Is Seidl's plan optimal for four electrons with a softened Coulomb repulsion?

On a continuous line, the unit cells from x = 0 to 13 have constant densities ρ = A 0.15, B 0.2, C 0.25, D 0.35, E 0.4, F 0.45, G 0.45, H 0.45, J 0.4, K 0.35, L 0.25, M 0.2, P 0.1. Pairs at distance d repel with w = 1/√(d² + 6.25). V is the least mean repulsion of any plan, a joint distribution of the 4 positions with density ρ.

Bounds on V are rounded outwards (lower ones down, upper ones up), and percentages come from the printed numbers. Numbers after “at least” are rounded down, and those after “within” up, as is the constant κ.

With ∫xρ = 25.7 and ∫x²ρ ≈ 202.833, the mean d² of a pair is at most (2/3)(202.833 − 660.49/4) ≈ 25.14, which would need a fixed centre of mass. As w is falling and convex in d², V ≥ 1.070.

The running totals of ρ are 0.15, 0.35, 0.6, 0.95, 1.35, 1.8, 2.25, 2.7, 3.1, 3.45, 3.7, 3.9, 4. Seidl's plan puts particles where they reach t, t + 1, t + 2 and t + 3, for t uniform in (0, 1), moving linearly through
t | positions | repulsion, at the unrounded positions
0 | 0, 4.13, 6.44, 8.75 | 1.239
0.1 | 0.67, 4.38, 6.67, 9 | 1.270
0.15 | 1, 4.5, 6.78, 9.14 | 1.285
0.25 | 1.5, 4.75, 7, 9.43 | 1.302
0.35 | 2, 5, 7.22, 9.71 | 1.322
0.45 | 2.4, 5.22, 7.44, 10 | 1.332
0.6 | 3, 5.56, 7.78, 10.6 | 1.332
0.7 | 3.29, 5.78, 8, 11 | 1.322
0.8 | 3.57, 6, 8.25, 11.5 | 1.302
0.9 | 3.86, 6.22, 8.5, 12 | 1.285
0.95 | 4, 6.33, 8.63, 12.5 | 1.257
1 | 4.13, 6.44, 8.75, 13 | 1.231
Integrating over t gives V ≤ 1.301239. The plan would be optimal if w were convex in d, but w is concave below d ≈ 1.77. The tangent at d = 3.19 stays under w down to 0, and using it on that stretch makes w convex and gives V ≥ 1.291893. The two differ because neighbours come within 2.23.

A plan on cell centres becomes a continuous one, with the same distances, when all particles slide together across their cells. This one gives V ≤ 1.3124:
probability | cells | d | repulsion, rounded
0.1 | AEGJ | 4, 6, 8, 2, 4, 2 | 0.2120 + 0.1538 + 0.1193 + 0.3123 + 0.2120 + 0.3123 = 1.3217
0.05 | AEGK | 4, 6, 9, 2, 5, 3 | 0.2120 + 0.1538 + 0.1071 + 0.3123 + 0.1789 + 0.2561 = 1.2202
0.1 | BEGK | 3, 5, 8, 2, 5, 3 | 0.2561 + 0.1789 + 0.1193 + 0.3123 + 0.1789 + 0.2561 = 1.3016
0.1 | BEHK | 3, 6, 8, 3, 5, 2 | 0.2561 + 0.1538 + 0.1193 + 0.2561 + 0.1789 + 0.3123 = 1.2765
0.1 | CFHK | 3, 5, 7, 2, 4, 2 | 0.2561 + 0.1789 + 0.1345 + 0.3123 + 0.2120 + 0.3123 = 1.4061
0.15 | CFHL | 3, 5, 8, 2, 5, 3 | 0.2561 + 0.1789 + 0.1193 + 0.3123 + 0.1789 + 0.2561 = 1.3016
0.1 | DFHL | 2, 4, 7, 2, 5, 3 | 0.3123 + 0.2120 + 0.1345 + 0.3123 + 0.1789 + 0.2561 = 1.4061
0.1 | DFJM | 2, 5, 8, 3, 6, 3 | 0.3123 + 0.1789 + 0.1193 + 0.2561 + 0.1538 + 0.2561 = 1.2765
0.1 | DGJM | 3, 5, 8, 2, 5, 3 | 0.2561 + 0.1789 + 0.1193 + 0.3123 + 0.1789 + 0.2561 = 1.3016
0.05 | DGJP | 3, 5, 9, 2, 6, 4 | 0.2561 + 0.1789 + 0.1071 + 0.3123 + 0.1538 + 0.2120 = 1.2202
0.05 | EGJP | 2, 4, 8, 2, 6, 4 | 0.3123 + 0.2120 + 0.1193 + 0.3123 + 0.1538 + 0.2120 = 1.3217

For a lower bound, take any plan and round each coordinate up or down at random, independently and without bias, to a mesh of spacing h. That adds a variance of h²/6 on average, so if w″ ≤ κ the repulsion rises by at most κh²/6 for each pair, or κh² in all. Here w″ peaks at d² = 9.375, and κ = 0.013 suffices. Whatever the plan, each cell's weight goes equally to its ends, giving node occupations m. So for any potential u on the nodes, the rounded plan costs at least the mesh bound, Σmu + min(repulsion − Σu), minimized over all their configurations. For h = 1, with an optimal u rounded:
x = 0, 1, 2, 3, 4, 5, 6, 7, 8, 9, 10, 11, 12, 13: m = 0.075, 0.175, 0.225, 0.3, 0.375, 0.425, 0.45, 0.45, 0.425, 0.375, 0.3, 0.225, 0.15, 0.05; u = 0.0193, 0.0949, 0.1793, 0.2839, 0.3885, 0.4338, 0.4589, 0.4396, 0.4064, 0.3611, 0.2565, 0.16, 0.0756, 0
Rounded down, Σmu is 1.31036 and the minimum is −0.00763, with particles at 2, 5, 7 and 10.

Finer meshes, with upper bounds from sliding plans across cells of side h (the best of which stands for V in gap/V), give
h | nodes | mesh bound | κh², rounded up | V ≥ | V ≤ | gap/V | time
1 | 14 | 1.3027 | 0.0130 | 1.2897 | 1.3124 | 1.7% | 0.01 s
1/2 | 27 | 1.3014 | 0.0033 | 1.2981 | 1.3039 | 0.45% | 0.03 s
1/4 | 53 | 1.30128 | 0.00082 | 1.30046 | 1.30180 | 0.10% | 0.2 s
1/8 | 105 | 1.301266 | 0.000204 | 1.301062 | 1.301354 | 0.022% | 3 s

The best of these bounds are 1.301062 ≤ V ≤ 1.301239, so Seidl's plan is within 0.014%, but not proved optimal. Changing the range in w = 1/√(d² + s), and taking the better of the mesh h = 1/8 and the bounds from Seidl's plan:
s | V ≥ | V ≤ | Seidl's plan | which is
1 | 1.5935 | 1.5936 | 1.5936 | optimal, as the tangent at d = 1.28 leaves w unchanged at all its distances
2.25 | 1.5015 | 1.5016 | 1.5016 | optimal, as the tangent at d = 1.91 leaves w unchanged at all its distances
16 | 1.04309 | 1.04323 | 1.04655 | too high by at least 0.31%
56.25 | 0.68443 | 0.68447 | 0.68856 | too high by at least 0.59%